Sums of squares for a spin-½ chain of period two with XZX, YYX, YZY and ZX terms

Each cell n ∈ ℤ has two spins ½, with Pauli matrices (Xₙ, Yₙ, Zₙ) and (X′ₙ, Y′ₙ, Z′ₙ), and

H = Σₙ [X′ₙZₙ₊₁X′ₙ₊₁ − Y′ₙYₙ₊₁X′ₙ₊₁ + 0.5 YₙZ′ₙYₙ₊₁ + Z′ₙXₙ₊₁].

Bound the ground-state energy per cell, e, by writing H as a constant plus squares.

Bounds are rounded outwards (lower ones down, upper ones up), but values after ≈ are rounded to the nearest. Gaps come from the printed numbers.

Term by term, e ≥ −3.5. Anticommuting terms do better, with a term shared among its translates where that helps: (X′₁Z₂X′₂ + Z′₂X₃)² = 2 and (−0.5Y′₁Y₂X′₂ − 0.5Y′₂Y₃X′₃ + 0.5Y₂Z′₂Y₃)² = 0.75, so e ≥ −√2 − √0.75 ≥ −2.281.

A square A†A has a nonnegative mean, and a Pauli string's lies in [−1, 1]. Write ≃ for equality once summed over translates.
A = 12 + 6Z′₂X₃ + 8X′₁Z₂X′₂ − 3Y′₁Y₂X′₂ has A†A = 253 − 48Z′₁X₂ + 144Z′₂X₃ + 192X′₁Z₂X′₂ − 72Y′₁Y₂X′₂ ≃ 253 + 96Z′₁X₂ + 192X′₁Z₂X′₂ − 72Y′₁Y₂X′₂.
B = 8 + 4Z′₂X₃ − 5Y′₁Y₂X′₂ + 4Y₂Z′₂Y₃ has B†B = 121 + 64Z′₂X₃ − 80Y′₁Y₂X′₂ + 64Y₂Z′₂Y₃ ≃ 121 + 64Z′₁X₂ + 64Y₁Z′₁Y₂ − 80Y′₁Y₂X′₂.
The summand of H is then ≃ (1/192) A†A + (1/128) B†B − 869/384, so e ≥ −869/384 ≈ −2.2630.

Matrix-product states of bond dimension χ give e ≤ −2.053 (χ = 2), −2.21006 (χ = 4) and −2.210271 (χ = 8 to 32). From its unrounded means, the best has ⟨A†A⟩ = 5.97 and ⟨B†B⟩ = 2.77. With their weights these contribute 0.0311 + 0.0216 = 0.0527, which up to rounding is its excess over −869/384. The best product state found has −1.000000, which puts the correlation energy at about 1.210271. Gaps to −2.210271 below are fractions of that.

A semidefinite program finds the best squares built from all strings, of limited length, in a window of sites (ordered 1, 1′, 2, …), with leftover terms of H bounded by their size:

most factors | most sites spanned | window | strings | e ≥ | gap | time
1 | 1 | 4 | 13 | −3.5 | 107% | 0.01 s
1 | 1 | 12 | 37 | −3.5 | 107% | 0.01 s
2 | 2 | 4 | 40 | −3.062 | 70% | 0.03 s
2 | 2 | 10 | 112 | −2.297 | 7.2% | 0.04 s
2 | 3 | 6 | 100 | −2.257 | 3.9% | 0.05 s
3 | 3 | 4 | 112 | −3.062 | 70% | 0.05 s
3 | 3 | 6 | 208 | −2.2162 | 0.49% | 0.08 s
2 | 3 | 10 | 184 | −2.257 | 3.9% | 0.06 s
3 | 3 | 8 | 304 | −2.21113 | 0.071% | 0.1 s
3 | 3 | 12 | 496 | −2.21101 | 0.061% | 0.2 s
3 | 4 | 6 | 397 | −2.2119 | 0.13% | 0.1 s
4 | 4 | 6 | 640 | −2.2119 | 0.13% | 0.2 s
4 | 4 | 8 | 1024 | −2.210323 | 0.0043% | 0.4 s

So −2.210323 ≤ e ≤ −2.210271. The lower bound comes from the row (4, 4, 8), by a separate certificate that is not printed.

uncertified mean | best row's optimum | trial state
X′ₙZₙ₊₁X′ₙ₊₁ | −0.798 | −0.798
Y′ₙYₙ₊₁X′ₙ₊₁ | 0.510 | 0.510
YₙZ′ₙYₙ₊₁ | −0.616 | −0.616
Z′ₙXₙ₊₁ | −0.594 | −0.594